The best shape of cluster for the infinite-U Hubbard model on the zigzag ladder at n = 3/8

Spin-½ electrons move on an infinite one-dimensional lattice, and the operators c are projected so that no site is doubly occupied. The bonds are of two types:
  α (first neighbours): j–(j+1), with t = −1
  β (second neighbours): j–(j+2), with t = −0.3
Each site has four bonds.

  H = −Σ_bonds t T_ij,

with T_ij = Σ_σ (c†_iσ c_jσ + h.c.) and n_i = n_i↑ + n_i↓. There are n = 3/8 electrons per site, and e is the ground-state energy per site.

Which of these clusters of seven sites gives the highest lower bound on e?
  (a) 0 1 3 5 7 9 11
  (b) 0 1 3 4 6 8 9
  (c) 0 2 3 4 5 7 9
  (d) 0 1 2 3 5 7 8
  (e) 0 1 2 4 5 6 8
  (f) 0 1 2 3 4 6 8
  (g) 0 1 2 3 4 6 7
  (h) 0 1 2 3 4 5 7
  (i) 0 1 2 3 4 5 6

Bounds are rounded outwards (lower ones down, upper ones up), and a tiny safety margin can shift even round values. Gaps come from the printed numbers.

Averaging a ground state over the lattice's symmetries keeps its energy and gives equivalent terms equal means. So if a cluster operator h has the same total coefficient, for each type of term, as one cell of H − μ Σ n_i, then e − 0.375μ = ⟨h⟩, which is at least the lowest level λ of h over all sectors of particle number and Sᶻ. Each bound has its own best μ, and a cluster's means refer to a mixture of the lowest states of h with the right density. A cell has one α bond and one β bond, so with the sites numbered as listed, equal weights are:
cluster | bonds | shape | weight of a bond (α, β) | of a site
(a) | α 12, β 23 34 45 56 67 | path | 1, 1/5 | 1/7
(b) | α 12 34 67, β 23 45 56 | path | 1/3, 1/3 | 1/7
(c) | α 23 34 45, β 12 24 35 56 67 | two triangles, three dangling sites | 1/3, 1/5 | 1/7
(d) | α 12 23 34 67, β 13 24 45 56 | two triangles, three dangling sites | 1/4, 1/4 | 1/7
(e) | α 12 23 45 56, β 13 34 46 67 | two triangles, one dangling site | 1/4, 1/4 | 1/7
(f) | α 12 23 34 45, β 13 24 35 56 67 | three triangles, two dangling sites | 1/4, 1/5 | 1/7
(g) | α 12 23 34 45 67, β 13 24 35 56 | three triangles, two dangling sites | 1/5, 1/4 | 1/7
(h) | α 12 23 34 45 56, β 13 24 35 46 67 | four triangles, one dangling site | 1/5, 1/5 | 1/7
(i) | α 12 23 34 45 56 67, β 13 24 35 46 57 | five triangles | 1/6, 1/5 | 1/7

Upper bounds come from trial states. Uncorrelated sites, filled at random, have energy 0. A Fermi sea with one fixed spin direction on each site (a net spin of 0.19 per site) gives e ≤ −0.52063. Matrix-product states of bond dimension 16 and 40 give e ≤ −0.52059 and −0.52063, the last with Sᶻ = 3/16 per cell. A gap is the distance from a lower bound to −0.52063, relative to the energy 0.52063 gained over the uncorrelated sites.

Each bound is at its best μ. N lists the particle numbers in one optimal mixture, with uncertified probabilities.
cluster | equal weights | optimized weights | gap | N | seconds
(a) | −1.14317 | −0.90810 | 74% | 2 (0.378), 3 (0.618), others (0.004) | 0.8
(b) | −0.92649 | −0.85415 | 64% | 2 (0.39), 3 (0.60), 4 (0.01) | 0.5
(c) | −0.79676 | −0.53751 | 3.2% | 1 (0.010), 2 (0.735), 3 (0.046), 4 (0.037), 5 (0.172) | 0.4
(d) | −0.74840 | −0.53751 | 3.2% | 1 (0.009), 2 (0.410), 3 (0.541), 4 (0.024), 5 (0.015), others (0.001) | 0.5
(e) | −0.72400 | −0.53751 | 3.2% | 1 (0.025), 2 (0.565), 3 (0.259), 4 (0.045), 5 (0.102), others (0.004) | 0.4
(f) | −0.71160 | −0.53750 | 3.2% | 2 (0.563), 3 (0.242), 4 (0.193), others (0.002) | 0.5
(g) | −0.64310 | −0.53750 | 3.2% | 1 (0.01), 2 (0.36), 3 (0.62), 4 (0.01) | 0.5
(h) | −0.64756 | −0.53117 | 2.0% | 2 (0.43), 3 (0.52), 4 (0.05) | 0.4
(i) | −0.56302 | −0.52856 | 1.5% | 2 (0.375), 3 (0.625) | 0.3

Cluster (i) is best either way. Reweighting helps (c) most, by 0.25925.

The weights of (a), at μ = −1.89, round to
  h = T_12 + 0.2 T_23 + 0.1 T_34 + 0.83 n_1 + 0.97 n_2 + 0.05 n_3 + 0.04 n_4.
With 0, 1, 2, … electrons the lowest levels are about 0.00, −0.198, −0.201, −0.201, −0.201, −0.201, −0.02, 1.89. The proved minimum gives e ≥ −0.20111 − 1.89 × 0.375 = −0.90986. A separate certificate, not shown, has less rounded coefficients, and its own minimum over all particle numbers gives −0.90810.

The weights of (h), at μ = −1.244, round to
  h = 0.079 T_12 + 0.222 T_23 + 0.326 T_34 + 0.271 T_45 + 0.102 T_56 + 0.031 T_13 + 0.092 T_24 + 0.114 T_35 + 0.063 T_46 + 0.026 n_1 + 0.169 n_2 + 0.357 n_3 + 0.407 n_4 + 0.243 n_5 + 0.042 n_6.
The levels are about 0.00, −0.044, −0.065, −0.065, −0.065, 0.02, 0.34, 1.24. The proved minimum gives e ≥ −0.06470 − 1.244 × 0.375 = −0.53120. A separate certificate with less rounded coefficients gives −0.53117.

For (i), at μ = −1.283, h is the sum over rows of the coefficient times the average of the operators.
operators | equal share | mean at equal shares (uncertified) | optimized coefficient, rounded
T_ij on α bonds, total 1:
  T_12, T_67 | 1/3 | −0.56 | 0.103
  T_23, T_56 | 1/3 | −0.64 | 0.335
  T_34, T_45 | 1/3 | −0.63 | 0.562
T_ij on β bonds, total 0.3:
  T_13, T_57 | 2/5 | 0.25 | 0.044
  T_24, T_46 | 2/5 | 0.07 | 0.15
  T_35 | 1/5 | 0.15 | 0.106
n_i, total 1.283:
  n_1, n_7 | 2/7 | 0.19 | 0.05
  n_2, n_6 | 2/7 | 0.46 | 0.259
  n_3, n_5 | 2/7 | 0.42 | 0.591
  n_4 | 1/7 | 0.47 | 0.383
The levels are about 0.000, −0.025, −0.047, −0.047, −0.016, 0.10, 0.44, 1.28. The proved minimum gives e ≥ −0.04749 − 1.283 × 0.375 ≥ −0.52862. A separate certificate with less rounded coefficients gives −0.52856. Equal weights let ⟨n_4⟩ exceed ⟨n_1⟩ by 0.28, and the optimum brings both to about 0.38.

The gap 0.00793 of (i) splits among the terms of H by the difference of their uncertified means:
term | coefficient per site | mean in the bound | in the best trial state | part of the gap
T_ij on α bonds | 1 | −0.6036 | −0.5882 | 0.0154
T_ij on β bonds | 0.3 | 0.2500 | 0.2251 | −0.0075

Two shapes can share H, each adding its own λ. Pairing (i) with (a), (b), (c), (d), (e), (f), (g) or (h) gains nothing at this precision.

Result: −0.52856 ≤ e ≤ −0.52063, a gap of 1.5%. The lower bound comes from the separate certificate for cluster (i).